The magnetization curve of the spin-½ Heisenberg orthogonal-dimer chain

Each cell n ∈ ℤ has spins aₙ, bₙ, cₙ and dₙ of length ½ (ħ = 1), and

H = H₀ − h Sᶻ_total, with H₀ = Σₙ [aₙ·bₙ + aₙ·cₙ + bₙ·dₙ + cₙ·dₙ + 2 (bₙ·cₙ + dₙ·aₙ₊₁)].

Bound M, the ground state's Sᶻ per cell, for h ≥ 0.

Bounds on energies, M and h are rounded outwards (lower ones down, upper ones up). Widths come from the printed bounds.

Let e(h) be the ground-state energy per cell. At h = 1.2, the translates of

K = a₂·b₂ + a₂·c₂ + b₁·d₁ + c₁·d₁ + b₁·c₁ + b₂·c₂ + 2 d₁·a₂ − 1.2 aᶻ₂ − 0.6 bᶻ₁ − 0.6 bᶻ₂ − 0.6 cᶻ₁ − 0.6 cᶻ₂ − 1.2 dᶻ₁

add up to H. The lowest sectors of K begin at −1.648 for total Sᶻ = −1 (15 states), −3 for 0 (20), −2.934 for 1 (15) and −2.434 for 2 (6). So e(1.2) ≥ −3.

Below, L ≤ e comes in the same way from clusters of up to ten spins, with the best added operator that cancels between translates. A matrix-product state with ⟨H₀⟩ ≤ ε and magnetization m (both rounded safely) gives e ≤ U = ε − hm, rounded up. Reversing all spins shows that M ≥ 0 for h > 0. A ground state at h is a trial state at h′, so (h′ − h)M ≤ U(h) − L(h′), and the best h′ on each side gives the last column. A cluster certificate proves M = 2 for h > 3.415.

h | ε | m | U | L | proved M
0 | −2.99999 | 0 | −2.99999 | −3.00001 | within ±0.00001
0.3 | −2.99999 | 0 | −2.99999 | −3.00001 | 0 to 0.00002
0.6 | −2.99999 | 0 | −2.99999 | −3.00001 | 0 to 0.00002
0.9 | −2.99999 | 0 | −2.99999 | −3.00001 | 0 to 0.00004
1.2 | −2.99999 | 0 | −2.99999 | −3 | 0 to 0.076
1.5 | −2.2725 | 0.5 | −3.0225 | −3.02251 | 0.07 to 0.51
1.8 | −2.2725 | 0.5 | −3.1725 | −3.17251 | 0.49996 to 0.50034
2.1 | −2.2725 | 0.5 | −3.3225 | −3.3226 | 0.49 to 0.93
2.4 | −1.1977 | 1 | −3.5977 | −3.5996 | 0.917 to 1.007
2.7 | −1.1977 | 1 | −3.8977 | −3.8997 | 0.993 to 1.078
3 | −0.5878 | 1.2062 | −4.2064 | −4.221 | 1.02 to 1.45
3.3 | 0.7056 | 1.6166 | −4.6291 | −4.641 | 1.36 to 1.91
3.6 | 2 | 2 | −5.2 | −5.2 | 2

The trial energy −2.99999 exceeds L(1.2) by at most 0.00001, so M ≤ 0.00001/(1.2 − h) below 1.2. For 0 < h ≤ 0.9, this keeps M within 0 to 0.00004. The trial state at h = 0 has, averaged over n, ⟨aₙ·bₙ⟩ = 0.000, ⟨aₙ·cₙ⟩ = 0.000, ⟨bₙ·dₙ⟩ = 0.000, ⟨cₙ·dₙ⟩ = 0.000, ⟨bₙ·cₙ⟩ = −0.750 and ⟨dₙ·aₙ₊₁⟩ = −0.750.

The trial energy −2.2725 − 0.5h exceeds L(1.5) by at most 0.00001 and L(2.1) by at most 0.0001, so 0.5 − 0.00001/(h − 1.5) ≤ M ≤ 0.5 + 0.0001/(2.1 − h) in between. For 1.65 ≤ h ≤ 1.95, this keeps M within 0.49993 to 0.50067, where 1/2 is 1/4 of saturation. The trial state at h = 1.5 has, averaged over n, ⟨aᶻₙ⟩ = 0.032, ⟨bᶻₙ⟩ = 0.218, ⟨cᶻₙ⟩ = 0.218, ⟨dᶻₙ⟩ = 0.032, ⟨aₙ·bₙ⟩ = −0.132, ⟨aₙ·cₙ⟩ = −0.132, ⟨bₙ·dₙ⟩ = −0.132, ⟨cₙ·dₙ⟩ = −0.132, ⟨bₙ·cₙ⟩ = −0.250 and ⟨dₙ·aₙ₊₁⟩ = −0.623.

The trial energy −1.1977 − h exceeds L(2.4) by at most 0.0019 and L(2.7) by at most 0.002, so 1 − 0.0019/(h − 2.4) ≤ M ≤ 1 + 0.002/(2.7 − h) in between. For 2.475 ≤ h ≤ 2.625, this keeps M within 0.974 to 1.027, where 1 is 1/2 of saturation. The trial state at h = 2.4 has, averaged over n, ⟨aᶻₙ⟩ = 0.038, ⟨bᶻₙ⟩ = 0.462, ⟨cᶻₙ⟩ = 0.462, ⟨dᶻₙ⟩ = 0.038, ⟨aₙ·bₙ⟩ = −0.089, ⟨aₙ·cₙ⟩ = −0.089, ⟨bₙ·dₙ⟩ = −0.089, ⟨cₙ·dₙ⟩ = −0.089, ⟨bₙ·cₙ⟩ = 0.250 and ⟨dₙ·aₙ₊₁⟩ = −0.670.

At h = 0.6, the rows 0 and 1.2 give (−3.00001 + 2.99999)/0.6 ≤ M ≤ (−2.99999 + 3)/0.6. That interval depends on the cluster (a run of sites in the order a₁, b₁, c₁, d₁, a₂, …) as follows.

best of up to three clusters of each length, by the sum of both L | L(0) | L(1.2) | M(0.6) | width, as a part of saturation | time
a₁…a₂ | −3.00001 | −3.094 | 0 to 0.16 | 8.0% | 0.09 s
b₁…c₂ | −3.00001 | −3 | 0 to 0.00002 | 0.0010% | 0.1 s

The rounded table can't prove an exactly flat plateau, but it limits how wide one can be. A state of magnetization M has ⟨H₀⟩ ≥ L + hM for every row of the first table. To be a ground state it must lie at or below every trial energy, which is possible only between the fields listed here for chosen values of M.

M | ⟨H₀⟩ ≥ | lowest h | highest h
0 | −3 | 0 | (−2.2725 + 3)/0.5 ≤ 1.46
1/2 | −2.27251 | (−2.27251 + 2.99999)/0.5 ≥ 1.45 | (−1.1977 + 2.27251)/(1 − 0.5) ≤ 2.15
1 | −1.1996 | (−1.1996 + 2.2725)/(1 − 0.5) ≥ 2.14 | (−0.5878 + 1.1996)/(1.2062 − 1) ≤ 2.97